Temple's inequality by Wick ordering in two dimensions

(a) A particle in two dimensions has H = −∇² + V with V = x⁴/10 − x³y/4 + x²y²/5 + y⁴/5 + x² + y² (ħ²/2m = 1). E₀ is its lowest energy. Enclose E₀ from the mean and variance of H in a Gaussian.
(b) As in (a), with V = x⁴/10 − x³y/4 + x²y²/4 + y⁴/5 + x² + y².
(c) As in (a), with V = x⁴/10 − x³y/4 + x²y²/2 + y⁴/5 + x² + y².

Bounds are rounded outwards (lower ones down, upper ones up), and energy variances are rounded up. Gaps and percentages come from the rounded numbers as printed.

(a) The ground state is unchanged by every reversal of coordinates that keeps V; let E₁ be the next such level. With V₀ = x² + y²,
  V − V₀ = (1/10)(x² − 5xy/4 − 2y²/3)² + (7/45)(y² − 15xy/28)² + 89x²y²/672
V₀'s first such excited state is the one that grows as x² times its Gaussian, at 1 + 1 + 2 + 2 = 6, so E₁ ≥ 6 = ρ. If E₁ ≥ ρ, then (H − E₀)(H − ρ) ≥ 0, so a state of mean energy η < ρ and variance σ² gives Temple's bounds η − σ²/(ρ − η) ≤ E₀ ≤ η.

If a Gaussian φ² gives x the variance α, the Wick powers :x²: = x² − α, :x³: = x³ − 3αx and :x⁴: = x⁴ − 6αx² + 3α² are orthogonal, with ⟨(:xⁿ:)²⟩ = n!αⁿ. Mixed powers are their products. In them, the constant term of Hφ/φ is η and the rest gives σ².

Take φ = e^(−x²/2 − 3y²/4), with variances (1/2, 1/3). Then
  Hφ/φ = x⁴/10 − x³y/4 + x²y²/5 + y⁴/5 − 5y²/4 + 5/2
    = (1/10):x⁴: − (1/4):x³y: + (1/5):x²y²: + (1/5):y⁴: + (11/30):x²: − (3/8):xy: − (3/4):y²: + 271/120
  σ² = (1/10)²(3/2) + (1/4)²(1/4) + (1/5)²(1/9) + (1/5)²(8/27) + (11/30)²(1/2) + (3/8)²(1/6) + (3/4)²(2/9) ≤ 0.263
with 48% of that from :y²:. So η = 271/120 and E₀ ≥ 271/120 − 0.263/(6 − 271/120) > 2.1880.

Take φ = e^(−5x²/8 − 5y²/8), with variances (2/5, 2/5). Then
  Hφ/φ = x⁴/10 − x³y/4 + x²y²/5 + y⁴/5 − 9x²/16 − 9y²/16 + 5/2
    = (1/10):x⁴: − (1/4):x³y: + (1/5):x²y²: + (1/5):y⁴: − (97/400):x²: − (3/10):xy: − (1/400):y²: + 1113/500
  σ² = (1/10)²(384/625) + (1/4)²(96/625) + (1/5)²(64/625) + (1/5)²(384/625) + (97/400)²(8/25) + (3/10)²(4/25) + (1/400)²(8/25) ≤ 0.0777
with 32% of that from :y⁴:. So η = 1113/500 and E₀ ≥ 1113/500 − 0.0777/(6 − 1113/500) = 9373/4250 > 2.2054.

So 2.2054 ≤ E₀ ≤ 2.2260, a gap of 0.93% of the zero-point energy. Numerically (uncertified) E₀ ≈ 2.21458. On the same scale the lower bounds 2.1880 and 2.2054 miss it by 1.2% and 0.41%, and the upper bounds 2.2584 and 2.2260 by 2.0% and 0.52%.

(b) With V₀ = x² + y²,
  V − V₀ = (1/10)(x² − 5xy/4 − 5y²/12)² + (263/1440)(y² − 75xy/263)² + 128x²y²/789
V₀'s first such excited state is the one that grows as x² times its Gaussian, at 1 + 1 + 2 + 2 = 6, so E₁ ≥ 6 = ρ.

Take φ = e^(−x²/2 − 3y²/4), with variances (1/2, 1/3). Then
  Hφ/φ = x⁴/10 − x³y/4 + x²y²/4 + y⁴/5 − 5y²/4 + 5/2
    = (1/10):x⁴: − (1/4):x³y: + (1/4):x²y²: + (1/5):y⁴: + (23/60):x²: − (3/8):xy: − (29/40):y²: + 34/15
  σ² = (1/10)²(3/2) + (1/4)²(1/4) + (1/4)²(1/9) + (1/5)²(8/27) + (23/60)²(1/2) + (3/8)²(1/6) + (29/40)²(2/9) ≤ 0.264
with 44% of that from :y²:. So η = 34/15 and E₀ ≥ 34/15 − 0.264/(6 − 34/15) = 9223/4200 > 2.1959.

Take φ = e^(−5x²/8 − 5y²/8), with variances (2/5, 2/5). Then
  Hφ/φ = x⁴/10 − x³y/4 + x²y²/4 + y⁴/5 − 9x²/16 − 9y²/16 + 5/2
    = (1/10):x⁴: − (1/4):x³y: + (1/4):x²y²: + (1/5):y⁴: − (89/400):x²: − (3/10):xy: + (7/400):y²: + 1117/500
  σ² = (1/10)²(384/625) + (1/4)²(96/625) + (1/4)²(64/625) + (1/5)²(384/625) + (89/400)²(8/25) + (3/10)²(4/25) + (7/400)²(8/25) ≤ 0.0771
with 32% of that from :y⁴:. So η = 1117/500 and E₀ ≥ 1117/500 − 0.0771/(6 − 1117/500) > 2.2135.

So 2.2135 ≤ E₀ ≤ 2.2340, a gap of 0.92% of the zero-point energy. Numerically (uncertified) E₀ ≈ 2.22325. On the same scale the lower bounds 2.1959 and 2.2135 miss it by 1.2% and 0.44%, and the upper bounds 2.2667 and 2.2340 by 2.0% and 0.48%.

(c) With V₀ = 36x²/25 + 36y²/25,
  V − V₀ = (1/10)(x² − 5xy/4 − 11/5)² + (1/5)(y² − 11/10)² + (11/32)(xy − 4/5)² − 473/500
V₀'s first such excited state is the one that grows as x² times its Gaussian, at 6/5 + 6/5 + 12/5 + 12/5 = 36/5, so E₁ ≥ 36/5 − 473/500 > 31/5 = ρ.

Take φ = e^(−x²/2 − 3y²/4), with variances (1/2, 1/3). Then
  Hφ/φ = x⁴/10 − x³y/4 + x²y²/2 + y⁴/5 − 5y²/4 + 5/2
    = (1/10):x⁴: − (1/4):x³y: + (1/2):x²y²: + (1/5):y⁴: + (7/15):x²: − (3/8):xy: − (3/5):y²: + 277/120
  σ² = (1/10)²(3/2) + (1/4)²(1/4) + (1/2)²(1/9) + (1/5)²(8/27) + (7/15)²(1/2) + (3/8)²(1/6) + (3/5)²(2/9) ≤ 0.283
with 38% of that from :x²:. So η = 277/120 and E₀ ≥ 277/120 − 0.283/(31/5 − 277/120) > 2.2356.

Take φ = e^(−5x²/8 − 5y²/8), with variances (2/5, 2/5). Then
  Hφ/φ = x⁴/10 − x³y/4 + x²y²/2 + y⁴/5 − 9x²/16 − 9y²/16 + 5/2
    = (1/10):x⁴: − (1/4):x³y: + (1/2):x²y²: + (1/5):y⁴: − (49/400):x²: − (3/10):xy: + (47/400):y²: + 1137/500
  σ² = (1/10)²(384/625) + (1/4)²(96/625) + (1/2)²(64/625) + (1/5)²(384/625) + (49/400)²(8/25) + (3/10)²(4/25) + (47/400)²(8/25) ≤ 0.0896
with 29% of that from :x²y²:. So η = 1137/500 and E₀ ≥ 1137/500 − 0.0896/(31/5 − 1137/500) > 2.2511.

So 2.2511 ≤ E₀ ≤ 2.2740, a gap of 1.0% of the zero-point energy. Numerically (uncertified) E₀ ≈ 2.26435. On the same scale the lower bounds 2.2356 and 2.2511 miss it by 1.3% and 0.59%, and the upper bounds 2.3084 and 2.2740 by 1.9% and 0.43%.